Smearing bounds for a quantum plasma of three species

Point charges Z fill space on a rigid background of charge density −3/(4πr_s³), with Coulomb forces, in Hartree units. We bound the ground-state energy per particle, ε, at r_s = 0.03, 0.4, 1 and 8.

Species | Fixed share | Z | Mass | Statistics
A | 0.7 | 3 | 1 | Bose
B | 0.2 | 4 | 3 | Fermi, two flavours
C | 0.1 | 5 | 4 | Fermi, four flavours

Bounds are rounded outwards (lower ones down, upper ones up) unless marked ≈, and each species' trial energy is rounded up. Gaps come from the printed numbers.

Following Lieb and Narnhofer, smear each charge over a radius R, with a share Q(y) of it within yR. By Newton's theorem that lowers the repulsion, and with the self-energies Z²α/R added the electrostatic energy is positive. Here α = (1 + ∫₀¹Q²/y² dy)/2. The background costs ZβR²/(2r_s³) more, with β = ∫₀¹y² dQ. The best R = r_s∛(Zα/β) bounds the potential energy by −cZ^(5/3)/r_s, where c = (3/2)∛(α²β).

(a) The density ∝ y³(1 + y)(1 − y⁵) has Q = (154/125)y⁶ + (132/125)y⁷ − (84/125)y¹¹ − (77/125)y¹², so Q²/y² = (23716/15625)y¹⁰ + (40656/15625)y¹¹ + (17424/15625)y¹² − (25872/15625)y¹⁵ − (45892/15625)y¹⁶ − (20328/15625)y¹⁷ + (7056/15625)y²⁰ + (12936/15625)y²¹ + (5929/15625)y²². Then 2α = 1 + 2156/15625 + 3388/15625 + 17424/203125 − 1617/15625 − 45892/265625 − 3388/46875 + 336/15625 + 588/15625 + 5929/359375 = 11128859/9530625, and β = 231/250 + 308/375 − 924/1625 − 66/125 = 253/390. So ∛(α/β) = 0.9655 and c ≤ 0.9071.

(b) The density ∝ (1 + 5y)/y has Q = (3/13)y² + (10/13)y³, so Q²/y² = (9/169)y² + (60/169)y³ + (100/169)y⁴. Then 2α = 1 + 3/169 + 15/169 + 20/169 = 207/169, and β = 3/26 + 6/13 = 15/26. So ∛(α/β) = 1.020 and c ≤ 0.9006.

(c) The density ∝ y³(1 + 2y)(1 − y)² has Q = 12y⁶ − 27y⁸ + 16y⁹, so Q²/y² = 144y¹⁰ − 648y¹² + 384y¹³ + 729y¹⁴ − 864y¹⁵ + 256y¹⁶. Then 2α = 1 + 144/11 − 648/13 + 192/7 + 243/5 − 54 + 256/17 = 113346/85085, and β = 9 − 108/5 + 144/11 = 27/55. So ∛(α/β) = 1.107 and c ≤ 0.9025.

The uniform ball has α = β = 3/5 and c = 9/10, the best of these. Here ⟨Z^(5/3)⟩ = 0.7 × 6.2403 + 0.2 × 10.079 + 0.1 × 14.620 = 7.8460, which one radius for all would raise to ∛(⟨Z²⟩²⟨Z⟩) = ∛(12² × 3.4) = 7.8816. Ideal Fermi seas bound the kinetic energy by (0.2 × 0.055709 + 0.1 × 0.016581)/r_s² ≈ 0.012800/r_s². From above, fermions take the best of a Fermi sea, a polarized one and a polarized determinant of Gaussians on a bcc lattice while bosons take a Bogoliubov state or a bcc crystal of Gaussians. The species are either mixed but independent, or apart in neutral domains, and the table has each one's energy per particle.

r_s | 0.03 | 0.4 | 1 | 8
ε ≥, uniform balls of one radius | −222.3 | −17.66 | −7.081 | −0.8865
ε ≥, (a) | −223.1 | −17.72 | −7.105 | −0.8895
ε ≥, (b) | −221.4 | −17.59 | −7.054 | −0.8831
ε ≥, (c) | −221.9 | −17.63 | −7.069 | −0.8850
ε ≥, uniform balls with R ∝ ∛Z | −221.2 | −17.58 | −7.049 | −0.8825
A mixed | −47.0 (Bogoliubov) | −4.48 (Bogoliubov) | −2.725 (crystal) | −0.5048 (crystal)
B mixed | −33.1 (sea) | −10.61 (crystal) | −4.734 (crystal) | −0.6597 (crystal)
C mixed | −107.6 (crystal) | −14.74 (crystal) | −6.269 (crystal) | −0.8355 (crystal)
ε ≤, mixed | −50.2 | −6.73 | −3.481 | −0.5688
A apart | −53.9 (Bogoliubov) | −5.22 (Bogoliubov) | −2.992 (crystal) | −0.5837 (crystal)
B apart | 8.5 (sea) | −15.73 (crystal) | −7.292 (crystal) | −1.0519 (crystal)
C apart | −114.6 (polarized) | −26.11 (crystal) | −11.419 (crystal) | −1.5631 (crystal)
ε ≤, apart | −47.4 | −9.41 | −4.694 | −0.7752
best gap/(0.9⟨Z^(5/3)⟩/r_s) | 73% | 46% | 33% | 12%